Bazley's bounds for two electrons on a sphere, with truncated Coulomb repulsion

Two electrons on the surface of a sphere in ℝ³ have H = −½(∇₁² + ∇₂²) + V, with V = 1/(0.5 + r) along the chord r, for unit radius. E is the second level of symmetry ¹S, whose states are functions of r alone.

Bounds are rounded outwards (lower ones down, upper ones up). Gaps and other percentages come from the printed numbers.

Write the state as f(r) times the free state with orbital momenta 0 and 0. On f, H = K + V, and means ⟨…⟩ have the weight r on [0, 2]. Here Krᵏ = ¼k(k + 2) rᵏ − k² rᵏ⁻², so Kr² = −4 + 2r² and Kr⁴ = −16r² + 6r⁴. ⟨Krᵏ⟩ = 0 and ⟨r⟩ = 4/3 give ⟨r²⟩ = 2, ⟨r³⟩ = 16/5, ⟨r⁴⟩ = 16/3, ⟨r⁵⟩ = 64/7, ⟨r⁶⟩ = 16, ⟨r⁷⟩ = 256/9, ⟨r⁸⟩ = 256/5 and ⟨r⁹⟩ = 1024/11.

K has eigenfunctions f₀ = 1, f₁ = 1 − (1/2)r² and f₂ = 1 − (3/2)r² + (3/8)r⁴, at 0, 2 and 6, and ⟨f₁²⟩ = ⟨1 − r² + (1/4)r⁴⟩ = 1 − 2 + 4/3 = 1/3 and ⟨f₂²⟩ = ⟨1 − 3r² + 3r⁴ − (9/8)r⁶ + (9/64)r⁸⟩ = 1 − 6 + 16 − 18 + 36/5 = 1/5. If P projects on the first n, Schwarz's inequality gives Bazley's V ≥ P(PV⁻¹P)⁻¹P. K plus this smaller operator is an n × n matrix with all other levels untouched, so its levels are lower bounds. V⁻¹ = 0.5 + r needs
⟨f₀|0.5 + r|f₀⟩ = ⟨1/2 + r⟩ = 1/2 + 4/3 = 11/6
⟨f₀|0.5 + r|f₁⟩ = ⟨1/2 + r − (1/4)r² − (1/2)r³⟩ = 1/2 + 4/3 − 1/2 − 8/5 = −4/15
⟨f₁|0.5 + r|f₁⟩ = ⟨1/2 + r − (1/2)r² − r³ + (1/8)r⁴ + (1/4)r⁵⟩ = 41/70
⟨f₀|0.5 + r|f₂⟩ = ⟨1/2 + r − (3/4)r² − (3/2)r³ + (3/16)r⁴ + (3/8)r⁵⟩ = −4/105
⟨f₁|0.5 + r|f₂⟩ = ⟨1/2 + r − r² − 2r³ + (9/16)r⁴ + (9/8)r⁵ − (3/32)r⁶ − (3/16)r⁷⟩ = −4/35
⟨f₂|0.5 + r|f₂⟩ = ⟨1/2 + r − (3/2)r² − 3r³ + (3/2)r⁴ + 3r⁵ − (9/16)r⁶ − (9/8)r⁷ + (9/128)r⁸ + (9/64)r⁹⟩ = 163/462.
Normalized, V⁻¹ ≈ [[1.833, −0.4619, −0.08518], [−0.4619, 1.757, −0.4426], [−0.08518, −0.4426, 1.764]], which is inverted before rounding.
For n = 2, inverting and adding K gives [[0.5841, 0.1535], [0.1535, 2.6095]], with second eigenvalue 1.5968 + √(1.0127² + 0.1535²) ≈ 2.621 < 6, so E ≥ 2.621.
For n = 3, inverting and adding K gives [[0.593, 0.174, 0.072], [0.174, 2.659, 0.174], [0.072, 0.174, 6.614]], with second eigenvalue 2.665 < 12, so E ≥ 2.665.

Rayleigh–Ritz in the same functions gives upper bounds. Here are the bounds on E, with gaps relative to V's shift of this level, about 0.682.
n | lower | upper | gap
2 | 2.621 | 2.696 | 11%
3 | 2.665 | 2.684 | 2.8%
4 | 2.6750 | 2.6822 | 1.1%
8 | 2.68114 | 2.68182 | 0.10%
16 | 2.681755 | 2.681805 | 0.0073%
32 | 2.6818009 | 2.6818040 | 0.00045%
The last step divides the gap by 0.0073/0.00045 ≈ 16, and 98% of the rest is the lower bound's, measured from the middle of the final enclosure. Inner projections and Rayleigh–Ritz on 12 powers of r, odd ones included (70 ms), give 2.68180393378 ≤ E ≤ 2.68180393400.